Heat-bath dynamics of the 3-state Potts chain

Each site of an infinite chain has one of the colours a, b, c. A configuration's weight has a factor 2 for each pair of equal neighbours. At rate 1 each site is redrawn given all the others. Bound the generator's gap Δ in equilibrium.

All bounds are rounded outwards (lower ones down, upper ones up). The percentage width comes from the printed bounds, as does the percentage after “at least”, which is rounded down.

Minus the generator is H = Σhᵢ, with projectors hᵢ = 1 − (conditional average over site i). In each context, with a dot for that site, the odds of a:b:c are
4:1:1 in a·a
2:2:1 in a·b b·a
2:1:2 in a·c c·a
1:4:1 in b·b
1:2:2 in b·c c·b
1:1:4 in c·c

Path coupling gives Δ ≥ κ if a one-site difference between two copies always heals faster, by κ, than it spreads. The difference heals at rate 1, and spreads at the total variation by which it shifts a neighbour's law. When the site beyond is a, b, c, that is:
difference | either side | worst total
a/b | 4/15, 4/15, 1/5 | 8/15
a/c | 4/15, 1/5, 4/15 | 8/15
b/c | 1/5, 4/15, 4/15 | 8/15
So κ = 1 − 8/15 = 7/15.

H² is H plus anticommutators, and only nearby ones can be negative. They obey {hᵢ,hⱼ} ≥ −c(hᵢ + hⱼ), with c the largest canonical correlation below 1 between the two sites, given the rest. The leading cases, one for each nonzero value:
context | joint weights | c²
a··a | [[8,2,2], [2,2,1], [2,1,2]] | (25x − 1)(225x − 16) = 0, x = 16/225
a··b | [[4,4,2], [1,4,1], [1,2,2]] | 22500x² − 2425x + 64 = 0, x = 0.0616
So c ≤ 4/15: H² ≥ (1 − 2c)H gives Δ ≥ 7/15.

The transfer matrix on a, b, c is [[2,1,1], [1,2,1], [1,1,2]]. From (x − 1)²(x − 4) = 0 its top eigenvalue is 4, with eigenvector (1, 1, 1). So P(aa) = 1/6, P(ab) = 1/12, P(ac) = 1/12, P(ba) = 1/12, P(bb) = 1/6, P(bc) = 1/12, P(ca) = 1/12, P(cb) = 1/12, P(cc) = 1/6.

Upper bounds. A test function Σₓe^(ikx)uₓ gives Δ ≤ f/S, its Dirichlet form over its variance, per site. Below, [w] is 1 where the string w occurs and 0 elsewhere. For u = [a] at k = 0, f sums probability × rate × |change|² over one direction of each move that contributes: a(b→a)a 1/48 × 2/3 × 1; a(b→a)b 1/24 × 2/5 × 1; a(b→a)c 1/48 × 2/5 × 1; a(c→a)a 1/48 × 2/3 × 1; a(c→a)b 1/48 × 2/5 × 1; a(c→a)c 1/24 × 2/5 × 1; b(b→a)a 1/24 × 2/5 × 1; b(b→a)b 1/12 × 1/6 × 1; b(b→a)c 1/24 × 1/5 × 1; b(c→a)a 1/48 × 2/5 × 1; b(c→a)b 1/48 × 1/6 × 1; b(c→a)c 1/24 × 1/5 × 1; c(b→a)a 1/48 × 2/5 × 1; c(b→a)b 1/24 × 1/5 × 1; c(b→a)c 1/48 × 1/6 × 1; c(c→a)a 1/24 × 2/5 × 1; c(c→a)b 1/24 × 1/5 × 1; c(c→a)c 1/12 × 1/6 × 1. S is the Fourier sum of the covariances at all distances. The best few distinct bounds from each length of string, with k the best multiple of π/2 or π/3 for each u:
u | mean | covariance at distance 0, 1, … | k | S | f | Δ ≤
[a] | 1/3 | 2/9, 1/18, 1/72 | 0 | 10/27 | 47/240 | 423/800
[aa] | 1/6 | 5/36, 1/18, 1/72 | 0 | 31/108 | 19/90 | 114/155
[ab] | 1/12 | 11/144, −1/144, −1/576 | π/3 | 15/208 | 73/720 | 949/675
[aaa] | 1/12 | 11/144, 5/144, 1/72 | 0 | 79/432 | 7/40 | 378/395
[aab] | 1/24 | 23/576, −1/576, −1/576 | π/3 | 17/416 | 97/1440 | 1.65
Optimizing u on 2, 3, 4, 5 sites (6, 18, 54, 162 parameters, 0.1 s) gives Δ ≤ 0.5287, 0.5281, 0.5280, 0.5280 at k = 0.

Lower bounds. Let εₘ be the least nonzero level of m consecutive terms with the worst fixed boundary. Terms more than 1 apart commute, so their products are ≥ 0, and ‖h‖ ≤ 1. Squaring the block and adding its translates, as Knabe did, then gives Δ ≥ (mεₘ − 1)/(m − 1). Gosset and Mozgunov's weights j(m + 1 − j) on the terms give (35/32)(ε₅ − 1/7) at m = 5. A semidefinite program also finds a γ for which H² − γH splits into positive m-term pieces and positive distant products, so Δ ≥ γ.
m | largest matrix | εₘ ≥ | that boundary | Knabe | Gosset–Mozgunov | unknowns in the program | γ | seconds
2 | 9 | 11/15 | a…a | 7/15 | 7/15 | 27 | 0.509 | 0.04
3 | 27 | 0.6394 | a…a | 0.4591 | 0.471 | 324 | 0.5245 | 0.1
4 | 81 | 0.5981 | a…a | 0.464 | 0.473 | – | not run | 0.02
5 | 243 | 0.5766 | a…a | 0.470 | 0.474 | – | not run | 0.3

So 0.5245 ≤ Δ ≤ 0.5280, a width of 0.66% of the upper bound. The level ε₅ exceeds Δ by at least 9.2%.